Testing nine moments of four fermion modes

The c are fermion operators, and n = c†c. Does any state have these means?
  (a) ⟨n₂⟩ = 0.2, ⟨n₃⟩ = 0.8, ⟨n₁n₂⟩ = 0.1, ⟨n₂n₄⟩ = 0.1, ⟨n₃n₄⟩ = 0.3, ⟨c†₂c₃⟩ = −0.1, ⟨n₂c†₁c₄⟩ = 0.1, ⟨n₄c†₂c₃⟩ = −0.2, ⟨c†₁c†₃c₄c₂⟩ = −0.2
  (b) ⟨n₂⟩ = 0.5, ⟨n₃⟩ = 0.1, ⟨n₁n₂⟩ = 0.3, ⟨n₂n₄⟩ = 0, ⟨n₃n₄⟩ = 0, ⟨c†₂c₃⟩ = 0.3, ⟨n₂c†₁c₄⟩ = 0.2, ⟨n₄c†₂c₃⟩ = 0.1, ⟨c†₁c†₃c₄c₂⟩ = 0
  (c) ⟨n₂⟩ = 0.5, ⟨n₃⟩ = 0.6, ⟨n₁n₂⟩ = 0.4, ⟨n₂n₄⟩ = 0, ⟨n₃n₄⟩ = 0.1, ⟨c†₂c₃⟩ = −0.4, ⟨n₂c†₁c₄⟩ = 0.2, ⟨n₄c†₂c₃⟩ = 0, ⟨c†₁c†₃c₄c₂⟩ = 0
  (d) ⟨n₂⟩ = 0.9, ⟨n₃⟩ = 0.42, ⟨n₁n₂⟩ = 0.74, ⟨n₂n₄⟩ = 0, ⟨n₃n₄⟩ = 0.4, ⟨c†₂c₃⟩ = −0.32, ⟨n₂c†₁c₄⟩ = 0.3, ⟨n₄c†₂c₃⟩ = −0.2, ⟨c†₁c†₃c₄c₂⟩ = 0

(a) For A = x₁·c†₁c₂ + x₂·c†₄c₂ + x₃·c†₄c₃ with real x, every state has ⟨A†A⟩ = xᵀMx ≥ 0 (the G condition). Here Mᵢⱼ is the real part of ⟨Oᵢ†Oⱼ⟩, for the operators O in A. The given means are real, so the adjoint of each operator has the same mean:
  M₁₁ = ⟨n₂⟩ − ⟨n₁n₂⟩; M₁₂ = −⟨n₂c†₁c₄⟩; M₁₃ = ⟨c†₁c†₃c₄c₂⟩
  M₂₂ = ⟨n₂⟩ − ⟨n₂n₄⟩; M₂₃ = ⟨c†₂c₃⟩ − ⟨n₄c†₂c₃⟩
  M₃₃ = ⟨n₃⟩ − ⟨n₃n₄⟩
With the given numbers, M = [[0.1, −0.1, −0.2], [−0.1, 0.1, 0.1], [−0.2, 0.1, 0.5]]. No principal 2 × 2 minor is negative. Completing squares,
  10xᵀMx = (x₁ − x₂ − 2x₃)² + (−x₂ + x₃)² − x₂².

The squared forms are independent, so a negative coefficient makes xᵀMx negative for some x, and no state has these means. For example, A = 3c†₁c₂ + 2c†₄c₂ + c†₄c₃ demands 13⟨n₂⟩ + ⟨n₃⟩ + 4⟨c†₂c₃⟩ − 9⟨n₁n₂⟩ − 4⟨n₂n₄⟩ − ⟨n₃n₄⟩ − 12⟨n₂c†₁c₄⟩ − 4⟨n₄c†₂c₃⟩ + 6⟨c†₁c†₃c₄c₂⟩ ≥ 0, but 13·0.2 + 0.8 + 4·(−0.1) − 9·0.1 − 4·0.1 − 0.3 − 12·0.1 − 4·(−0.2) + 6·(−0.2) = −0.2.

(b) With the given numbers, M = [[0.2, −0.2, 0], [−0.2, 0.5, 0.2], [0, 0.2, 0.1]]. Completing squares,
  10xᵀMx = 2(x₁ − x₂)² + (2x₂ + x₃)² − x₂².

No state has these means: A = c†₁c₂ + c†₄c₂ − 2c†₄c₃ demands 2⟨n₂⟩ + 4⟨n₃⟩ − 4⟨c†₂c₃⟩ − ⟨n₁n₂⟩ − ⟨n₂n₄⟩ − 4⟨n₃n₄⟩ − 2⟨n₂c†₁c₄⟩ + 4⟨n₄c†₂c₃⟩ − 4⟨c†₁c†₃c₄c₂⟩ ≥ 0, but 2·0.5 + 4·0.1 − 4·0.3 − 0.3 − 2·0.2 + 4·0.1 = −0.1.

(c) With the given numbers, M = [[0.1, −0.2, 0], [−0.2, 0.5, −0.4], [0, −0.4, 0.5]]. Completing squares,
  10xᵀMx = (x₁ − 2x₂)² + (x₂ − 4x₃)² − 11x₃².

No state has these means: A = c†₁c₂ + c†₄c₂ + c†₄c₃ demands 2⟨n₂⟩ + ⟨n₃⟩ + 2⟨c†₂c₃⟩ − ⟨n₁n₂⟩ − ⟨n₂n₄⟩ − ⟨n₃n₄⟩ − 2⟨n₂c†₁c₄⟩ − 2⟨n₄c†₂c₃⟩ + 2⟨c†₁c†₃c₄c₂⟩ ≥ 0, but 2·0.5 + 0.6 + 2·(−0.4) − 0.4 − 0.1 − 2·0.2 = −0.1.

(d) With the given numbers, M = [[0.16, −0.3, 0], [−0.3, 0.9, −0.12], [0, −0.12, 0.02]]. Completing squares,
  50xᵀMx = (−6x₂ + x₃)² + (−5x₁ + 3x₂)² − 17x₁².

No state has these means: A = 2c†₁c₂ + c†₄c₂ + 3c†₄c₃ demands 5⟨n₂⟩ + 9⟨n₃⟩ + 6⟨c†₂c₃⟩ − 4⟨n₁n₂⟩ − ⟨n₂n₄⟩ − 9⟨n₃n₄⟩ − 4⟨n₂c†₁c₄⟩ − 6⟨n₄c†₂c₃⟩ + 12⟨c†₁c†₃c₄c₂⟩ ≥ 0, but 5·0.9 + 9·0.42 + 6·(−0.32) − 4·0.74 − 9·0.4 − 4·0.3 − 6·(−0.2) = −0.2.